A two-dimensional exciton near a metal gate

At the distance d = 0.5 begins a metal, so v = 1/r − 1/√(r² + 1). In excitonic units the relative motion in the continuum plane has H = −½∇² + V, with V = −v. Enclose E, the lowest level with angular momentum m = 0.

Bounds are rounded outwards (lower ones down, upper ones up). Gaps and percentages come from the printed numbers.

Near 0, v ≈ 1/r − 1, and far out v ≈ 0.5/r³. Since V ≥ −1/r, the Coulomb level with no nodes, n = 1/2, gives E ≥ −1²/(2·0.5²) = −2.

The positive function ψ = (r + 10)^(−19) exp(−0.1r) has
  Hψ/ψ = V − 0.005 + 1/r − 2.85/(r + 10) − 190/(r + 10)².
Interval arithmetic shows that this exceeds −1.2 everywhere, so by Barta's theorem E does too.
Some values, each from the unrounded v:
r | r·v | V | Hψ/ψ
0.02 | 0.980 | −49.0 | −1.18
0.05 | 0.950 | −19.0 | −1.17
0.1 | 0.900 | −9.00 | −1.15
0.3 | 0.713 | −2.38 | −1.11
0.4 | 0.629 | −1.57 | −1.11
0.5 | 0.553 | −1.11 | −1.11
0.8 | 0.375 | −0.469 | −1.12
1 | 0.293 | −0.293 | −1.13
3 | 0.0513 | −0.0171 | −1.03

Temple's E ≥ ⟨H⟩ − variance/(ρ − ⟨H⟩) needs a floor ρ under all but one level of m = 0. Counting nodes in a staircase below V gives ρ = −0.01. The trial φ = exp(−2r) has Hφ = (−2)exp(−2r) + (V + 1/r)φ, so ⟨H⟩ ≈ 2.000 − 3.116 = −1.116, the first term being kinetic, with variance 0.0130. Subtracting 0.0130/1.11 gives E ≥ −1.128.

Lehmann's and Ritz's bounds from (1 + (α − 2)r)exp(−αr), with a geometric sequence of α chosen afresh in each row. The moments (uncertified) are Ritz's, and the variance is that of the mixture with the highest Temple bound. Gaps are relative to the binding at the best upper bound.
functions | first α | ratio | ⟨r⟩ | ⟨v⟩ | variance | lower | upper | gap/binding | seconds, given the α
1 | 2 | – | 0.500 | 3.12 | 0.013 | −1.128 | −1.115 | 0.012 | 0.02
2 | 1.7 | 1.2 | 0.538 | 2.95 | 2.4e-4 | −1.12141 | −1.12124 | 1.5e-4 | 0.03
3 | 2 | 1.2 | 0.537 | 2.95 | 3.3e-5 | −1.121322 | −1.121301 | 1.9e-5 | 0.03
5 | 2 | 1.2 | 0.537 | 2.95 | 1.0e-5 | −1.1213173 | −1.1213131 | 3.7e-6 | 0.05
8 | 0.9 | 1.3 | 0.537 | 2.94 | 3.9e-8 | −1.1213147487 | −1.1213147397 | 8.0e-9 | 0.06

So −1.1213147487 ≤ E ≤ −1.1213147397. Half of the variance comes from r < 1.1 with one function, and from r < 6.7 with 8. Relative to the binding energy, the earlier lower bounds fall short of the best upper one by 78% (Coulomb) and 7.0% (Barta).